Building the Kantorovich potential of five electrons on 9 sites of a face-centred cubic lattice

A finite lattice model has five electrons, at most one per site. With coordinates in units of 1/√2, the sites are A (0,3,0), B (0,0,1), C (1,1,1), D (0,2,1), E (2,2,1), F (1,3,1), G (1,2,2), H (0,3,2), J (1,4,2). The Coulomb pair energy 60/r is rounded to w = 60, 42, 35, 30, 27, 20 at squared distances r² = 1, 2, 3, 4, 5, 9. The mean occupations are ρ = A 0.4, B 0.8, C 0.8, D 0.6, E 0.6, F 0.4, G 0.6, H 0.4, J 0.4. A plan is a mixture of configurations (lists of occupied sites) with these means, and V is the least mean repulsion of any plan. No quantum state with these occupations has less.

The pair energies are
   B  C  D  E  F  G  H  J
A 27 35 60 35 60 35 42 35
B    60 42 30 27 35 27 20
C       60 60 42 60 35 27
D          42 60 60 60 35
E             60 60 35 35
F                60 60 60
G                   60 42
H                      60

Given any potential u on the sites, call a configuration's repulsion minus its sum of u its net energy. If c is the lowest of the 126 net energies, averaging gives V ≥ c + Σ u_i ρ_i. Start from u = 0. The lowest configuration is ABEHJ, so V ≥ c = 27 + 35 + 42 + 35 + 30 + 27 + 20 + 35 + 35 + 60 = 346.

If every lowest configuration has at most k electrons in a set S, but ρ(S) > k, raising u on S by δ gains δ(ρ(S) − k), until a fuller configuration ties. Each step scans many sets for an S with a large gain. It lists the configurations that are lowest, then one that ties with them soonest and its present net energy. A site written twice counts double, and is raised by 2δ.
1. S = CDEFGH has ρ = 3.4 but gets 2 from ABEHJ. ABCEH has 3 there, at 386, so δ = 40. Now u = (0, 0, 40, 40, 40, 40, 40, 40, 0), c = 266, V ≥ 402.
2. S = CDG has ρ = 2 but gets at most 1 from ABCEH, ABEGH, ABEHJ, BDEHJ. BDEGJ has 2 there, at 401 − 40 − 40 − 40 = 281, so δ = 15. Now u = (0, 0, 55, 55, 40, 40, 55, 40, 0), c = 251, V ≥ 417.
3. S = ACDFG has ρ = 2.8 but gets at most 2 from ABCEH, ABEGH, BDEGJ, BDEHJ. ABCGH has 3 there, at 416 − 55 − 55 − 40 = 266, so δ = 15. Now u = (15, 0, 70, 70, 40, 55, 70, 40, 0), c = 221, V ≥ 429.
4. S = F has ρ = 0.4 but gets none from ABCEH, ABCGH, ABCGJ, ABEGH, BDEGJ. ABCFG has 1 there, at 441 − 15 − 70 − 55 − 70 = 231, so δ = 10. Now u = (15, 0, 70, 70, 40, 65, 70, 40, 0), c = 221, V ≥ 433.
5. S = BCD has ρ = 2.2 but gets at most 2 from ABCEH, ABCFG, ABCGH, ABCGJ, ABEGH, BCEFH, BCFGH, BDEGJ. BCDFH has 3 there, at 473 − 70 − 70 − 65 − 40 = 228, so δ = 7. Now u = (15, 7, 77, 77, 40, 65, 70, 40, 0), c = 207, V ≥ 434.4.
6. S = ACDEFGHJ has ρ = 4.2 but gets 4 from ABCEH, ABCFG, ABCGH, ABCGJ, BCDFH, BCDFJ, BCEFH, BCFGH, BDEGJ. ACDGJ has 5 there, at 449 − 15 − 77 − 77 − 70 = 210, so δ = 3. Now u = (18, 7, 80, 80, 43, 68, 73, 43, 3), c = 195, V ≥ 435.
7. S = BCCDEG has ρ = 4.2 but gets 4 from ABCEH, ABCFG, ABCGH, ABCGJ, ACDGJ, BCDFH, BCDFJ, BCEFH, BCFGH, BDEGJ. BCDEH has 5 there, at 451 − 7 − 80 − 80 − 43 − 43 = 198, so δ = 3. Now u = (18, 10, 86, 83, 46, 68, 76, 43, 3), c = 183, V ≥ 435.6.

The lowest configurations can now be mixed into ρ, and such a plan attains the bound:
probability | configuration | repulsion | sum of u
0.2 | ABCEH | 27 + 35 + 35 + 42 + 60 + 30 + 27 + 60 + 35 + 35 = 386 | 203
0.2 | ACDGJ | 35 + 60 + 35 + 35 + 60 + 60 + 27 + 60 + 35 + 42 = 449 | 266
0.2 | BCDFG | 60 + 42 + 27 + 35 + 60 + 42 + 60 + 60 + 60 + 60 = 506 | 323
0.2 | BCEFH | 60 + 30 + 27 + 27 + 60 + 42 + 35 + 60 + 35 + 60 = 436 | 253
0.2 | BDEGJ | 42 + 30 + 35 + 20 + 42 + 60 + 35 + 60 + 35 + 42 = 401 | 218
Hence V = 0.2·386 + 0.2·449 + 0.2·506 + 0.2·436 + 0.2·401 = 435.6, which is 64.88 below the mean field, Σ_{i<j} w_ij ρ_i ρ_j = 500.48. Relative to that 64.88, the gap was 138% initially, 29% after step 2, 4.0% after step 4 and 0.92% after step 6.

Since c doesn't depend on ρ, the same u is a tangent bound for every other density:
charge moved | tangent bound | exact | an optimal plan
0.2 from J to D | 435.6 + 0.2·80 = 451.6 | 452.6 | 0.4 BCDFG + 0.2 ABCEH + 0.2 ACDEH + 0.2 BDEGJ
0.2 from J to E | 435.6 + 0.2·43 = 444.2 | 446.6 | 0.2 ABCEH + 0.2 ACEGH + 0.2 BCDEF + 0.2 BCDFG + 0.2 BDEGJ
0.4 from E to G | 435.6 + 0.4·30 = 447.6 | 447.6 | 0.2 ABCGH + 0.2 ACDGJ + 0.2 BCDFG + 0.2 BCFGH + 0.2 BDEGJ
0.4 from J to F | 435.6 + 0.4·65 = 461.6 | 464.6 | 0.2 ABCEH + 0.2 ABCFG + 0.2 BCDFG + 0.2 BDEFG + 0.2 CDEFH